Contact forces on a line: energy bounds for ABCD with masses 1 : 2 : 3 : 1

Particles on a continuous line, at zero total momentum, have H = Σpᵢ²/2mᵢ − Σgᵢⱼ δ(xᵢ − xⱼ), with ħ = 1, masses m_A = 1, m_B = 2, m_C = 3 and m_D = 1, and couplings g_AB = 4, g_AC = 4, g_AD = 3, g_BC = 1, g_BD = −1 and g_CD = 1. Bound the bottom E of the spectrum of ABCD, and test its stability.

Bounds given as decimals are rounded outwards (lower ones down, upper ones up), and decimal values of ε down. Percentages come from the printed numbers.

Pairs. If the kinetic energy is shared out as Σaᵢⱼpᵢⱼ², with pᵢⱼ conjugate to xᵢ − xⱼ, each attractive pair contributes at least −g²/4a. With μ the reduced mass, the naive a = 1/(6μ) drops the pairs' overall motion, and Hall and Post's a = (mᵢ + mⱼ)/(2μΣm) does not. Their optimized version also mixes spectators' momenta into each pᵢⱼ (particles are numbered alphabetically). Percentages are gaps to the best upper bound, relative to its size.
The attractive pairs AB, AC, AD, BC and CD get a = (1/4, 2/9, 1/3, 5/36, 2/9) and E ≥ −16 − 18 − 27/4 − 9/5 − 9/8 = −1747/40 (139%), or a = (9/28, 8/21, 2/7, 25/84, 8/21) and E ≥ −112/9 − 21/2 − 63/8 − 21/25 − 21/32 ≥ −32.32 (77%). With p₁₂ = (p₁ − p₂)/2 + (11/210)p₃ + (1/15)p₄, p₁₃ = (p₁ − p₃)/2 − (5/178)p₂ − (13/178)p₄, p₁₄ = (p₁ − p₄)/2 + (69/229)p₂ + (127/458)p₃, p₂₃ = (p₂ − p₃)/2 − (2/25)p₁ − (27/200)p₄ and p₃₄ = (p₃ − p₄)/2 + (35/108)p₁ + (143/432)p₂, the shares can be a = (0.5419, 0.4984, 0.6025, 0.1343, 0.1936), rounded down, and E ≥ −22.30 (22%).

Orderings. Cut space into the orderings of the particles, and split each contact's g into shares y and y′ for the two orderings that meet there. In one ordering, give the particles numbers u that step up by y from left to right. Completing the squares |∂ᵢΨ + 2mᵢuᵢΨ|², with Σmu shifted to 0, absorbs those shares and leaves the energy ε = −2[Σmu² − (Σmu)²/Σm], so E ≥ min ε. One choice is y = g/2. Another is Barta's, 2mᵢuᵢ = −∂ᵢ ln ψ for ψ = exp(−Σκᵢⱼ|xᵢ − xⱼ|) with κ = μg, and then ε is ψ's local energy. Mirror images are counted together.
Here κ = 8/3 (AB), 3 (AC), 3/2 (AD), 6/5 (BC), −2/3 (BD) and 3/4 (CD).
ordering | ε for y = g/2 | 2mu from ψ | its ε
ABCD | −80/7 | −43/6, 32/15, 69/20, 19/12 | −541/18
ABDC | −47/7 | −43/6, 32/15, 1/12, 99/20 | −30.91
ACBD | −61/7 | −43/6, 21/20, 68/15, 19/12 | −2903/90
ACDB | −55/7 | −43/6, 21/20, 35/12, 16/5 | −2941/90
ADBC | −26/7 | −43/6, 17/12, 4/5, 99/20 | −30.93
ADCB | −62/7 | −43/6, 17/12, 51/20, 16/5 | −30.33
BACD | −327/7 | −16/5, −11/6, 69/20, 19/12 | −673/90
BADC | −41 | −16/5, −11/6, 1/12, 99/20 | −8.33
BCAD | −194/7 | −16/5, −51/20, 25/6, 19/12 | −611/45
BDAC | −215/7 | −16/5, −35/12, 7/6, 99/20 | −521/45
CABD | −311/7 | −99/20, −7/6, 68/15, 19/12 | −502/45
CBAD | −206/7 | −99/20, −4/5, 25/6, 19/12 | −638/45
Halving is limited by BACD, where u = (0, 2, 4, 9/2) and E ≥ −2[289/4 − (37/2)²/7] = −327/7 (156%). Barta's choice is limited by ACDB, and gives E ≥ −2941/90 (79%).

Best shares. Maximizing min ε, with y + y′ ≥ g at each contact, is a convex problem, whose solution is rounded here. The last column compares its multipliers with the orderings' probabilities in the best one-term trial state, each rounded so that they add up to 1.
ordering | y | ε | probability
ABCD | 3.09, 0.23, 0.34 | −19.11 | 0.127 / 0.108
ABDC | 3.15, −0.32, 0.66 | −19.03 | 0.051 / 0.041
ACBD | 2.86, 0.77, −0.27 | −19.04 | 0.122 / 0.098
ACDB | 2.75, 1.23, −0.73 | −19.08 | 0.066 / 0.049
ADBC | 3.53, −0.68, 0.57 | −19.06 | 0.053 / 0.038
ADCB | 3.34, −0.23, 0.43 | −19.03 | 0.070 / 0.050
BACD | 0.91, 1.53, 0.48 | −18.91 | 0.112 / 0.152
BADC | 0.85, 1.31, 0.52 | −18.99 | 0.045 / 0.058
BCAD | 0.56, 2.47, −0.34 | −19.07 | 0.121 / 0.142
BDAC | −0.69, 1.69, 1.25 | −19.09 | 0.048 / 0.052
CABD | 1.14, 1.47, −0.31 | −19.01 | 0.090 / 0.104
CBAD | 0.44, 2.53, −0.53 | −19.02 | 0.095 / 0.108
So E ≥ −19.11, and with six decimals in y, E ≥ −19.04 (4.4%, 0.1 s).

Upper bounds. The state exp(−Σ c × gap between neighbours) is continuous if each rate c depends only on the two groups that the gap separates, and an ordering then has weight Π1/c, as does its mirror image.
Barta's ψ has c = 43/6 (A|BCD), 16/5 (B|ACD), 99/20 (C|ABD), 19/12 (D|ABC), 151/30 (AB|CD), 367/60 (AC|BD) and 23/4 (AD|BC), and the weighted mean of its unrounded ε gives E ≤ −16.83. Rates (6.2, 4.4, 5.8, 2.2, 5.9, 6.5, 6.3) give −17.90, and a sum of six such terms gives −18.24 (11 s).

Result. The same method bounds the fragments, whose energies are the break-up thresholds. For the whole cluster, −19.04 ≤ E ≤ −18.24. The thresholds obey E(ABC) ≥ −15.41, E(ACD) ≥ −10.50, E(ABD) ≥ −7.41 and E(BD) + E(AC) ≥ −6.00, and the rest are no lower than the last, so ABCD is stable by at least 2.8.